# A lower bound from separate bonds, with squares for the couplings between them: 6 electrons in 5 orbitals of the anion C=[SiH-]

The anion CH₃Si⁻ (SMILES C=[SiH-]). Bond lengths in Å: C–Si 1.76; C–H3 1.10. We keep 6 electrons in 5 atom-centred combinations of RHF/def2-SVP orbitals, and freeze the other 18. They are 1 = sp(C→H3), 2 = s(H3), 3 = sp(Si), 4 = p(C), 5 = p(Si). Only the Coulomb integrals (pp|qq) and the larger exchange integrals (pq|pq) are kept, and the mean field of the others is included in h.

H = Σ h_pq E_pq + ½ Σ (pq|rs) (E_pq E_rs − δ_qr E_ps), where E_pq = a†_p↑ a_q↑ + a†_p↓ a_q↓. It is defined by these rounded integrals, in millihartree, with h_pq = h_qp and (pq|rs) = (qp|rs) = (rs|pq). Any others are zero.
h11 = −2003, h22 = −1568, h33 = −1424, h44 = −1809, h55 = −1305, h12 = −399, h13 = 57, h23 = −24, h45 = −95
(11|11) = 803, (11|22) = 493, (11|33) = 202, (11|44) = 577, (11|55) = 244, (22|22) = 785, (22|33) = 156, (22|44) = 364, (22|55) = 187, (33|33) = 429, (33|44) = 213, (33|55) = 341, (44|44) = 557, (44|55) = 257, (55|55) = 369
(14|14) = 59, (35|35) = 58

Proved bounds are rounded outwards, the gaps between them come from the printed numbers, and a number after “at most” is rounded up. Means, estimates and other approximate numbers below are rounded one at a time, so a list of them can miss its exact total in the last digit, and one that shows as zero may just be small. The bounds and gains that are used to compare choices come from unrounded coefficients, so a proof with rounded ones can differ from them. Choices that are combined are tuned again together, so their gains do not simply add.

The aim is to bound the lowest energy E of 6 electrons from below, while solving nothing larger than two orbitals. Write E12 for E_pq with p = 1 and q = 2, n1 = E11, T12 = E12 + E21, d1 = n1 (n1 − 1)/2 for double occupation, and |X|² = X†X.

An exchange integral K = (pq|pq) contributes −½ K n_p n_q − 2K S_p·S_q + K P_pq to H, where S_p is the spin in orbital p and P_pq = (E_pq² + E_qp²)/2 moves a pair. Between fragments, count its first term as part of the Coulomb repulsion.

## Choosing the fragments

Keep together pairs of orbitals that form bonds in the Hartree–Fock state, and give each fragment the number of electrons that it has there, rounded:
A: orbitals 1 and 2, joined by h12 = −399, with two electrons
B: orbital 3, with two electrons
C: orbitals 4 and 5, joined by h45 = −95, with two electrons
Solving each bond in the mean field of the rest gives occupations near m = (1.1, 0.9, 2, 1.2, 0.8). The potential that these put on each orbital from the other fragments is (1256.2, 898.4, 867.8, 1355.85, 1060.7). Measure each fragment's excess of electrons Q, and each bond's dipole D, from them:
QA = n1 + n2 − 2, QB = n3 − 2, QC = n4 + n5 − 2
DA = (n1 − n2)/2 − 0.1, DC = (n4 − n5)/2 − 0.2

Then, with the mean field's double counting as the constant,
H = −3200.78 + HA + HB + HC + W + 57 T13 − 24 T23 − 118 S1·S4 + 59 P14 − 116 S3·S5 + 58 P35
HA = −746.8 n1 − 669.6 n2 + 803 d1 + 785 d2 + 493 n1 n2 − 399 T12
HB = −556.2 n3 + 429 d3
HC = −453.15 n4 − 244.3 n5 + 557 d4 + 369 d5 + 257 n4 n5 − 95 T45
W = 179 QA QB + 335.625 QA QC + 240.25 QA DC + 262.5 QB QC + 46 QB DA − 99 QB DC + 120.25 QC DA + 126.5 DA DC

## A trial state

Each bond's lowest singlet comes from a 3 × 3 matrix. With the electrons created in the order of their orbitals, up before down, the fragments' states are close to
φA = 44|20⟩ + 50|↑↓⟩ − 50|↓↑⟩ + 39|02⟩, with ⟨HA⟩ ≈ −1586.9 and ⟨DA²⟩ ≈ 0.41
φB = |2⟩, with ⟨HB⟩ ≈ −683.4
φC = 45|20⟩ + 50|↑↓⟩ − 50|↓↑⟩ + 21|02⟩, with ⟨HC⟩ ≈ −564.7 and ⟨DC²⟩ ≈ 0.29
From the unrounded means, their product Φ has an energy of about −6035.9. Mixing in a little of what the couplings do to it, in amounts that are tuned numerically with the whole of H, gives
ψ = (1 − 0.09 DA DC − 0.06 E13 + 0.04 E23) Φ
and summing exactly over its determinants shows that E ≤ −6045.2.

## A first bound

Each T lies between −2 and 2, so the hops between fragments contribute at least −162. Each P_pq − 2 S_p·S_q is at least −1, as its two parts act on different occupations, so the exchange contributes at least −117. W has only cross terms, and since 2xy ≥ −x² − y², it becomes a sum of squares once enough of each Q² and D² is added. What is added is subtracted from that fragment's Hamiltonian. The amounts are tuned numerically. A Q² costs nothing so long as the fragment still prefers its own number of electrons, but a D² costs its mean value, so the tuning keeps those small.

Completing squares exactly, with the last Q eliminated, confirms that
W + 493 QA² + 258 QB² + 196 QC² + 90 DA² + 130 DC² ≥ 0.
Subtract from each fragment's Hamiltonian all the terms that were added for it to complete squares, and also μQ, with μ = 182, which changes nothing as the Q add up to zero. Its lowest levels with each number of electrons, rounded down, are then these.

| fragment | 0 | 1 | 2 | 3 | 4 |
| --- | --- | --- | --- | --- | --- |
| A | −1608.9 | −1442.7 | −1625.0 | −1442.6 | −1609.7 |
| B | −668.0 | −632.2 | −683.4 | none | none |
| C | −425.2 | −523.7 | −608.3 | −581.2 | −594.1 |

Adding the lowest of each gives E ≥ −3200.78 − 162 − 117 − 1625 − 683.4 − 608.3 = −6396.48.

The lower bound is at most 351.3 below the upper bound. Evaluating each nonnegative part in ψ shows where that slack lies.

| part | slack |
| --- | --- |
| the bound on the hops | 146.3 |
| the bound on the exchange | 117.0 |
| the quadratic form | 76.8 |
| fragment A, above its lowest level | 3.9 |
| fragment B, above its lowest level | 0.5 |
| fragment C, above its lowest level | 6.6 |
| rounding of the total and of the rows above | 0.2 |

## What to improve

The couplings lower the energy from Φ to ψ by only about 9.3, as they act at second order, while this bound pays for them at first order. The cure is to use squares whose large part gives zero on Φ.

For the hops, it may help to use each bond's bonding and antibonding orbitals, which are nearly full and nearly empty unless the bond is stretched. Name them after the bond, with a star for antibonding. Before normalizing, simple ones are
A = (1, 1) and A* = (1, −1) on orbitals 1 and 2, with ⟨nA*⟩ ≈ 0.02 in φA
C = (4, 3) and C* = (3, −4) on orbitals 4 and 5, with ⟨nC*⟩ ≈ 0.09 in φC
Between the normalized orbitals, the hops are
(33/√2) T(A, 3) + (81/√2) T(A*, 3)

With the best coefficients, better squares would gain this much (computed, not proved).

| better squares for | gain |
| --- | --- |
| the hops as they stand | 133.7 |
| the hops in terms of bonding and antibonding orbitals | 134.6 |
| the exchange | 99.0 |
| the dipoles | 72.2 |

Combined with the exchange and the dipoles, the two ways of treating the hops would gain about 301.0 and 311.5 in all, when tuned together. Treat the hops in terms of bonding and antibonding orbitals, the exchange and the dipoles.

Besides rounding, two things can make a proof fall short: its tuning leaves safety margins, and it doesn't split a coupling between two fragments if either unrounded part would be under a fifth of it.

## Squares for the hops that Pauli's principle blocks

A hop τ T between two nearly full orbitals p and q can hardly act. Summing over spin, |α a_p† − τ a_q†|²/α = τ T_pq + α (2 − n_p) + (τ²/α)(2 − n_q), in which both new terms nearly vanish on Φ. Between two nearly empty orbitals, use |α a_p + τ a_q|²/α in the same way. With α tuned, and rounding up,
(33/√2) T(A, 3) + 41(2 − nA) + 13.3(2 − n3) ≥ 0

## Squares for the charge transfer

Let [Q > 0] and [Q < 0] project on too many and too few electrons in the fragment of orbital p. Removing an electron from p either starts from Q > 0 or ends at Q < 0, so, summing over spin,
|α a_p [Q > 0] + τ a_q|²/α + |α′ a_p† [Q < 0] − τ a_q†|²/α′ = τ T_pq + α n_p [Q > 0] + (τ²/α) n_q + α′ (2 − n_p) [Q < 0] + (τ²/α′)(2 − n_q).
The terms with α and α′ act only on ionized fragments, whose levels have room to come down. A hop's coefficient can be split into a part τ for each of its ends, to use the room in both fragments. With tuned values, and rounding up,
(60/√2) T(A*, 3) + 246 nA* [QA > 0] + 7.4 n3 + 105(2 − nA*) [QA < 0] + 17.2(2 − n3) ≥ 0
(21/√2) T(A*, 3) + 81(2 − n3) [QB < 0] + 2.8(2 − nA*) ≥ 0

## Squares for the exchange

The spin S_p of one orbital in a bond turns the bond's singlet into its triplet. So does the anti-Hermitian spin current S_pq − S_qp, where S_pq = ½ a_p† σ a_q with σ the Pauli matrices. A combination Y of the two annihilates the singlet if, apart from its sign, the current's coefficient is the covalent amplitude divided by the sum of the ionic ones. Rounding that gives
Y1 = S1 − 0.6(S12 − S21)
Y5 = S5 + 0.76(S45 − S54)

The spin of a filled or empty orbital gives zero on Φ as it is, so there Y_p = S_p. For a spin S_r in another fragment, summing over components, |α Y_p + ½ τ S_r|²/α = τ S_p·S_r + α |Y_p|² + (τ²/4α) S_r², and α can grow until an excited level of p's fragment comes down to its ground state. With tuned values, and rounding up,
−118 S1·S4 + 256|Y1|² + 13.6 S4² ≥ 0
−116 S3·S5 + 42.2|Y5|² + 79.8 S3² ≥ 0

Removing a pair from orbital p, with b_p = a_p↓ a_p↑, either starts from Q > 0 in its fragment or ends at Q < −1. With brackets for the projectors on these, and e_p = 1 − n_p + d_p for an empty orbital, the squares |α b_p [Q > 0] + τ b_q|²/α + |α′ b_p† [Q < −1] + τ b_q†|²/α′ give, after rounding up,
37 P14 + 178 d1 [QA > 0] + 7.7 d4 + 384 e1 [QA < −1] + 3.6 e4 ≥ 0
22 P14 + 66 d4 [QC > 0] + 7.4 d1 + 117 e4 [QC < −1] + 4.2 e1 ≥ 0
58 P35 + 317 e3 [QB < −1] + 10.7 e5 ≥ 0

## Squares for the dispersion

Give half of each product of two dipoles to each of its bonds. The terms of W with a dipole are then Σ D V, where the fields are
VA = 46 QB + 120.25 QC + 63.25 DC
VC = 240.25 QA − 99 QB + 63.25 DA
D doesn't vanish on a bond's state φ, but the anti-Hermitian current E_pq − E_qp excites φ in nearly the same way. So R = D + y (E_pq − E_qp) nearly annihilates it, when y minimizes the length of Rφ:
RA = DA − 0.41(E12 − E21), with ⟨|RA|²⟩ ≈ 0.003 in φA
RC = DC − 0.31(E45 − E54), with ⟨|RC|²⟩ ≈ 0.010 in φC
The current drops out of the cross term of the square w |R + V/2w|² = w |R|² + D V + V²/4w, because it commutes with V. That replaces D V by −V²/4w, a polarization energy, and subtracts w |R|² from the bond's Hamiltonian. So w can grow until that brings one of the bond's other levels down to φ. Tuning all the coefficients together gives w = 291 for A and w = 188 for C. What is left of W is its terms with two Q, which we call W′.

## The improved bound

Completing squares exactly, with the last Q eliminated, confirms that
W′ − VA²/1164 − VC²/752 + 301 QA² + 112 QB² + 184 QC² + 17 DA² + 6 DC² ≥ 0.
Subtract from each fragment's Hamiltonian all the terms that were added for it to complete squares, and also μQ, with μ = 153, which changes nothing as the Q add up to zero. Its lowest levels with each number of electrons, rounded down, are then these.

| fragment | 0 | 1 | 2 | 3 | 4 |
| --- | --- | --- | --- | --- | --- |
| A | −1586.9 | −1598.2 | −1603.8 | −1599.2 | −1463.3 |
| B | −682.0 | −694.0 | −698.2 | none | none |
| C | −569.1 | −560.3 | −583.0 | −579.6 | −564.4 |

Adding the lowest of each gives E ≥ −3200.78 − 1603.8 − 698.2 − 583 = −6085.78.

The lower bound is at most 40.6 below the upper bound. Evaluating each nonnegative part in ψ shows where that slack lies.

| part | slack |
| --- | --- |
| the squares for T(A, 3) | 1.1 |
| the squares for T(A*, 3) | 7.8 |
| the squares for S1·S4 | 7.2 |
| the squares for P14 | 5.7 |
| the squares for S3·S5 | 0.6 |
| the squares for P35 | 2.9 |
| the square with RA | 1.0 |
| the square with RC | 4.4 |
| the quadratic form | 6.3 |
| fragment A, above its lowest level | 0.8 |
| fragment B, above its lowest level | 0.0 |
| fragment C, above its lowest level | 2.7 |
| rounding of the total and of the rows above | 0.1 |

## Result

So, rounding outwards, −6085.8 ≤ E ≤ −6045.2 is proved for this Hamiltonian. The window is 40.6 millihartree wide. Diagonalizing in floating point gives E ≈ −6048.3, which isn't part of the proof.